Partition function of an Ising antiferromagnet on a 2×2×3 cubic block

Spins σ = ±1 on sites a to l have H = −ΣJσσ′ over 20 bonds.
J = −1: ac, bd, bf, cd, ef, eg, ei, fh, gh, gk, hl, ij, ik, kl
J = −2: ab, ae, cg, dh, fj, jl
Bound ln Z at kT = 2.

Bounds are rounded outwards (lower ones down, upper ones up), and the gaps between them come from the printed numbers.

As a trial state, keep only the tree ab, ae, cg, dh, ef, eg, fh, fj, ij, jl, kl. Correlations multiply along it, with t₁ = tanh(1/2) = 0.4621 and t₂ = tanh(1) = 0.7616, so the other bonds' J⟨σσ⟩ are: ac via eg, t₁t₂²; bd via aefh, t₁²t₂³; bf via ae, t₁t₂²; cd via gefh, t₁³t₂²; ei via fj, t₁²t₂; gh via ef, t₁³; gk via efjl, t₁³t₂²; hl via fj, t₁t₂²; ik via jl, t₁²t₂. Gibbs–Bogoliubov adds (t₁³ + 2t₁²t₂ + 3t₁t₂² + 2t₁³t₂² + t₁²t₂³)/T to 12 ln 2 + 6 ln cosh(1) + 5 ln cosh(1/2), so ln Z ≥ 12.239. Retuning the tree's correlations gives 13.895, with ef moving most, to −0.997.

If a random tree contains each bond with probability ρ, then H is the mean of tree models with couplings J/ρ, and convexity bounds ln Z from above. With the two trees
ab, ae, bd, cg, dh, ef, ei, gk, hl, ik, jl
ac, bf, cd, dh, eg, fh, fj, gh, ij, jl, kl
equally likely, ln Z ≤ 12 ln 2 + 2 ln cosh(2) + 9 ln cosh(1) ≤ 14.872. Weighting all spanning trees by Π|J| makes ρ = |J| times the effective resistance: it runs from about 0.42 on ef to about 0.70 on dh. The unrounded values give 14.764.

Any n sites can hold Σρ ≤ n − 1, and within that limit the best ρ evens out |J|/ρ. The densest part is the whole graph, with Σ|J| = 26 for eleven tree bonds. So ln Z ≤ 12 ln 2 + 11 ln cosh(13/11) ≤ 14.683, whatever the signs.

Splitting Z by the relative signs of some spins merges them into one, which feels the sum of their fields. Each line bounds one branch's ln Z with its own best ρ, after any constant ΣJσσ′/T among the merged spins.
b = e: field −4a − d − 2f − g − i; 11 ln 2 + ln cosh(2) + 9 ln cosh(11/9) ≤ 14.461
b = −e: field −d + g + i; 11 ln 2 + 9 ln cosh(19/18) + ln cosh(1/2) ≤ 12.036
b = e = h: field −4a − 3d − 3f − 2g − i − l; 10 ln 2 + ln cosh(2) + 4 ln cosh(3/2) + 4 ln cosh(5/4) ≤ 14.2213
b = e = −h: field −4a + d − f − i + l; 10 ln 2 + ln cosh(2) + 8 ln cosh(1) ≤ 11.7268
b = −e = h: field −3d − f + i − l; 10 ln 2 + ln cosh(3/2) + 7 ln cosh(1) + ln cosh(1/2) ≤ 10.9435
b = −e = −h: field d + f + 2g + i + l; 10 ln 2 + 6 ln cosh(13/12) + 2 ln cosh(1) + ln cosh(1/2) ≤ 10.9111
b = e = h = k: field −4a − 3d − 3f − 3g − 2i − 2l; 9 ln 2 + ln cosh(2) + 3 ln cosh(5/3) + 4 ln cosh(3/2) ≤ 14.011
b = e = h = −k: field −4a − 3d − 3f − g; 9 ln 2 + ln cosh(2) + 2 ln cosh(3/2) + 2 ln cosh(5/4) + 2 ln cosh(1) + ln cosh(1/2) ≤ 11.534
b = e = −h = k: field −4a + d − f − g − 2i; 9 ln 2 + ln cosh(2) + 7 ln cosh(1) ≤ 10.600
b = e = −h = −k: field −4a + d − f + g + 2l; 9 ln 2 + ln cosh(2) + 3 ln cosh(7/6) + 3 ln cosh(1) + ln cosh(1/2) ≤ 10.684
b = −e = h = k: field −3d − f − g − 2l; 9 ln 2 + ln cosh(3/2) + 3 ln cosh(7/6) + 2 ln cosh(1) + 2 ln cosh(1/2) ≤ 9.900
b = −e = h = −k: field −3d − f + g + 2i; 9 ln 2 + ln cosh(3/2) + 6 ln cosh(1) + ln cosh(1/2) ≤ 9.817
b = −e = −h = k: field d + f + g; 9 ln 2 + 3 ln cosh(1) + 2 ln cosh(3/4) + 3 ln cosh(1/2) ≤ 8.417
b = −e = −h = −k: field d + f + 3g + 2i + 2l; 9 ln 2 + ln cosh(3/2) + 4 ln cosh(5/4) + 2 ln cosh(1) + ln cosh(1/2) ≤ 10.625
The table sums Z over these branches and those of further splits, giving each its own retuned tree for the lower bound. The spins are picked greedily for the upper bound, in an untimed search. Gaps are relative to ln Z − 12 ln 2, which by enumeration is 5.707.
spins merged | ln Z ≥ | ln Z ≤ | gap | time
be | 13.937 | 14.546 | 11% | 0.1 s
beh | 13.958 | 14.367 | 7.2% | 0.2 s
behk | 13.996 | 14.212 | 3.8% | 0.3 s
behkj | 14.012 | 14.108 | 1.7% | 0.5 s
behkjc | 14.025 | 14.026 | 0.018% | 0.1 s

Of eleven rings of 4 bonds, none is frustrated. Enumeration gives the levels −26 (×2), −20 (×4), −18 (×10), −16 (×24), … and ln Z = 14.025. Bethe's choice ρ = 1 gives 12.602, which the bounds already show to be too low. At other temperatures, without branching, ln Z is bounded as follows.
T | tree ≥ | exact | reweighted ≤
8 | 8.54 | 8.62 | 8.80
4 | 9.27 | 9.59 | 10.14
1 | 26.69 | 26.70 | 26.80
1/2 | 52.69 | 52.69 | 52.70